Testing a trial state with one node for a three-term power-law potential in two dimensions

(a) A particle in two dimensions has H = −∇² + V with V = 2r² − 2r − 2/r (ħ²/2m = 1). E₀ < E₁ < … are its levels among radial states. Here ∇²ψ = ψ″ + ψ′/r, with weight r. The state ψ = (r − 2/5)φ with φ = e^(−2r) has as many nodes as the eigenfunction of E₁, and mean energy C. Prove or refute the claim E₁ ≤ C.
(b) As in (a), with V = 2r² − 2r − 4/r, ψ = (r − 1/4)φ and φ = e^(−4r).
(c) As in (a), with V = 2r² − 2r − 6/r, ψ = (r − 1/6)φ and φ = e^(−6r).

Bounds are rounded outwards (lower ones down, upper ones up), and C is rounded towards E₁. Gaps and percentages come from the rounded numbers as printed.

(a) The variational principle covers the trial state only if it is orthogonal to the exact lowest state. Here ψ′/φ = 9/5 − 2r. Averaging over the normalized φ², ⟨rⁿ⁺¹⟩/⟨rⁿ⟩ = (n + 2)/4, so ⟨1/r⟩ = 4, ⟨r⟩ = 1/2, ⟨r²⟩ = 3/8, ⟨r³⟩ = 3/8 and ⟨r⁴⟩ = 15/32. Then
  norm = ⟨r² − 4r/5 + 4/25⟩ = 3/8 − 2/5 + 4/25 = 27/200
  kinetic = ⟨4r² − 36r/5 + 81/25⟩ = 3/2 − 18/5 + 81/25 = 57/50
  potential = ⟨2r⁴ − 18r³/5 + 48r²/25 − 58r/25 + 8/5 − 8/(25r)⟩ = 15/16 − 27/20 + 18/25 − 29/25 + 8/5 − 32/25 = −213/400
so C = (57/50 − 213/400)/(27/200) = 9/2 = 4.5.

The Coulomb potential V₀ = −4/r has levels eₙ = −16/(2n + 1)². Since
  r(V − V₀ − 2) = 2r³ − 2r² − 2r + 2 = (r − 1)²(2r + 2) ≥ 0
min–max gives E₁ ≥ −16/9 + 2 = 2/9.

A second Ritz value is always an upper bound. Take φ = e^(−3r/2) and the orthogonal χ = (r − 2/3)φ. Matrix elements are taken as (g, Hh) = ∫(g′h′ + Vgh). Averaging over the normalized φ², ⟨rⁿ⁺¹⟩/⟨rⁿ⟩ = (n + 2)/3, so ⟨1/r⟩ = 3, ⟨r⟩ = 2/3, ⟨r²⟩ = 2/3, ⟨r³⟩ = 8/9 and ⟨r⁴⟩ = 40/27. Then
  (φ, Hφ) = ⟨2r² − 2r + 9/4 − 2/r⟩ = 4/3 − 4/3 + 9/4 − 6 = −15/4
  (φ, Hχ) = ⟨2r³ − 10r²/3 + 43r/12 − 5 + 4/(3r)⟩ = 16/9 − 20/9 + 43/18 − 5 + 4 = 17/18
  (χ, Hχ) = ⟨2r⁴ − 14r³/3 + 209r²/36 − 80r/9 + 20/3 − 8/(9r)⟩ = 80/27 − 112/27 + 209/54 − 160/27 + 20/3 − 8/3 = 41/54
  ‖χ‖² = ⟨r² − 4r/3 + 4/9⟩ = 2/3 − 8/9 + 4/9 = 2/9
The Ritz values solve (E + 15/4)(E − 41/12) = 289/72, so E₀ ≤ −1/6 − √((43/12)² + 289/72) = −1/6 − √2427/12 < −4.27 and E₁ ≤ −1/6 + √((43/12)² + 289/72) = √2427/12 − 1/6 < 3.94. That is less than C, so the claim is true here.

So 0.22 ≤ E₁ ≤ 3.94, a gap of 54% of the spacing E₁ − E₀ (6.89). Numerically (uncertified) E₁ ≈ 2.598. On the same scale the lower bound misses it by 35%, and the upper by 19%.

(b) Here ψ′/φ = 2 − 4r. Averaging over the normalized φ², ⟨rⁿ⁺¹⟩/⟨rⁿ⟩ = (n + 2)/8, so ⟨1/r⟩ = 8, ⟨r⟩ = 1/4, ⟨r²⟩ = 3/32, ⟨r³⟩ = 3/64 and ⟨r⁴⟩ = 15/512. Then
  norm = ⟨r² − r/2 + 1/16⟩ = 3/32 − 1/8 + 1/16 = 1/32
  kinetic = ⟨16r² − 16r + 4⟩ = 3/2 − 4 + 4 = 3/2
  potential = ⟨2r⁴ − 3r³ + 9r²/8 − 33r/8 + 2 − 1/(4r)⟩ = 15/256 − 9/64 + 27/256 − 33/32 + 2 − 2 = −129/128
so C = (3/2 − 129/128)/(1/32) = 63/4 = 15.75.

Let ξ = P exp(−∫W dr) have one node. States that vanish at ξ's node form a subspace of codimension one, on which Barta's argument works on each side, so E₁ ≥ inf U with U = Hξ/ξ = V + div W − W² + (2WP′ − ∇²P)/P and div W = W′ + W/r. W is chosen to cancel the pole, and primes mean d/dr. Take P = r − 7/20 and W = 3r/4 + 653/560. Then
  2WP′ − ∇²P = 3r/2 + 653/280 − 1/r = (3/2 + 20/(7r))(r − 7/20)
  V + div W − W² = 23r²/16 − 4199r/1120 + 43991/313600 − 1587/(560r)
  U = 23r²/16 − 4199r/1120 + 514391/313600 + 13/(560r)
  r(U + 13/16) = 23r³/16 − 4199r²/1120 + 769191r/313600 + 13/560 = (23/16)r(r − 4199/3220)² + 3737r/450800 + 13/560 ≥ 0
so E₁ ≥ −13/16 > −0.82.

Take φ = e^(−2r) and the orthogonal χ = (r − 1/2)φ. Averaging over the normalized φ², ⟨rⁿ⁺¹⟩/⟨rⁿ⟩ = (n + 2)/4, so ⟨1/r⟩ = 4, ⟨r⟩ = 1/2, ⟨r²⟩ = 3/8, ⟨r³⟩ = 3/8 and ⟨r⁴⟩ = 15/32. Then
  (φ, Hφ) = ⟨2r² − 2r + 4 − 4/r⟩ = 3/4 − 1 + 4 − 16 = −49/4
  (φ, Hχ) = ⟨2r³ − 3r² + 5r − 8 + 2/r⟩ = 3/4 − 9/8 + 5/2 − 8 + 8 = 17/8
  (χ, Hχ) = ⟨2r⁴ − 4r³ + 13r²/2 − 25r/2 + 8 − 1/r⟩ = 15/16 − 3/2 + 39/16 − 25/4 + 8 − 4 = −3/8
  ‖χ‖² = ⟨r² − r + 1/4⟩ = 3/8 − 1/2 + 1/4 = 1/8
The Ritz values solve (E + 49/4)(E + 3) = 289/8, so E₀ ≤ −61/8 − √((37/8)² + 289/8) = −61/8 − 3√409/8 < −15.20 and E₁ ≤ −61/8 + √((37/8)² + 289/8) = 3√409/8 − 61/8 < −0.04. That is less than C, so the claim is true here.

So −0.82 ≤ E₁ ≤ −0.04, a gap of 4.9% of the spacing E₁ − E₀ (15.9). Numerically (uncertified) E₁ ≈ −0.457. On the same scale the lower bound misses it by 2.3%, and the upper by 2.6%.

(c) Here ψ′/φ = 2 − 6r. Averaging over the normalized φ², ⟨rⁿ⁺¹⟩/⟨rⁿ⟩ = (n + 2)/12, so ⟨1/r⟩ = 12, ⟨r⟩ = 1/6, ⟨r²⟩ = 1/24, ⟨r³⟩ = 1/72 and ⟨r⁴⟩ = 5/864. Then
  norm = ⟨r² − r/3 + 1/36⟩ = 1/24 − 1/18 + 1/36 = 1/72
  kinetic = ⟨36r² − 24r + 4⟩ = 3/2 − 4 + 4 = 3/2
  potential = ⟨2r⁴ − 8r³/3 + 13r²/18 − 109r/18 + 2 − 1/(6r)⟩ = 5/432 − 1/27 + 13/432 − 109/108 + 2 − 2 = −217/216
so C = (3/2 − 217/216)/(1/72) = 107/3 > 35.66.

The Coulomb potential V₀ = −6/r has levels eₙ = −36/(2n + 1)². Since
  V − V₀ + 1/2 = 2r² − 2r + 1/2 = 2(r − 1/2)² ≥ 0
min–max gives E₁ ≥ −4 − 1/2 = −9/2.

Take φ = e^(−5r/2) and the orthogonal χ = (r − 2/5)φ. Averaging over the normalized φ², ⟨rⁿ⁺¹⟩/⟨rⁿ⟩ = (n + 2)/5, so ⟨1/r⟩ = 5, ⟨r⟩ = 2/5, ⟨r²⟩ = 6/25, ⟨r³⟩ = 24/125 and ⟨r⁴⟩ = 24/125. Then
  (φ, Hφ) = ⟨2r² − 2r + 25/4 − 6/r⟩ = 12/25 − 4/5 + 25/4 − 30 = −2407/100
  (φ, Hχ) = ⟨2r³ − 14r²/5 + 141r/20 − 11 + 12/(5r)⟩ = 48/125 − 84/125 + 141/50 − 11 + 12 = 883/250
  (χ, Hχ) = ⟨2r⁴ − 18r³/5 + 817r²/100 − 408r/25 + 44/5 − 24/(25r)⟩ = 48/125 − 432/625 + 2451/1250 − 816/125 + 44/5 − 24/5 = −1093/1250
  ‖χ‖² = ⟨r² − 4r/5 + 4/25⟩ = 6/25 − 8/25 + 4/25 = 2/25
The Ritz values solve (E + 2407/100)(E + 1093/100) = 779689/5000, so E₀ ≤ −35/2 − √((657/100)² + 779689/5000) < −31.61 and E₁ ≤ −35/2 + √((657/100)² + 779689/5000) < −3.38. That is less than C, so the claim is true here.

So −4.50 ≤ E₁ ≤ −3.38, a gap of 3.4% of the spacing E₁ − E₀ (32.7). Numerically (uncertified) E₁ ≈ −3.575. On the same scale the lower bound misses it by 2.8%, and the upper by 0.60%.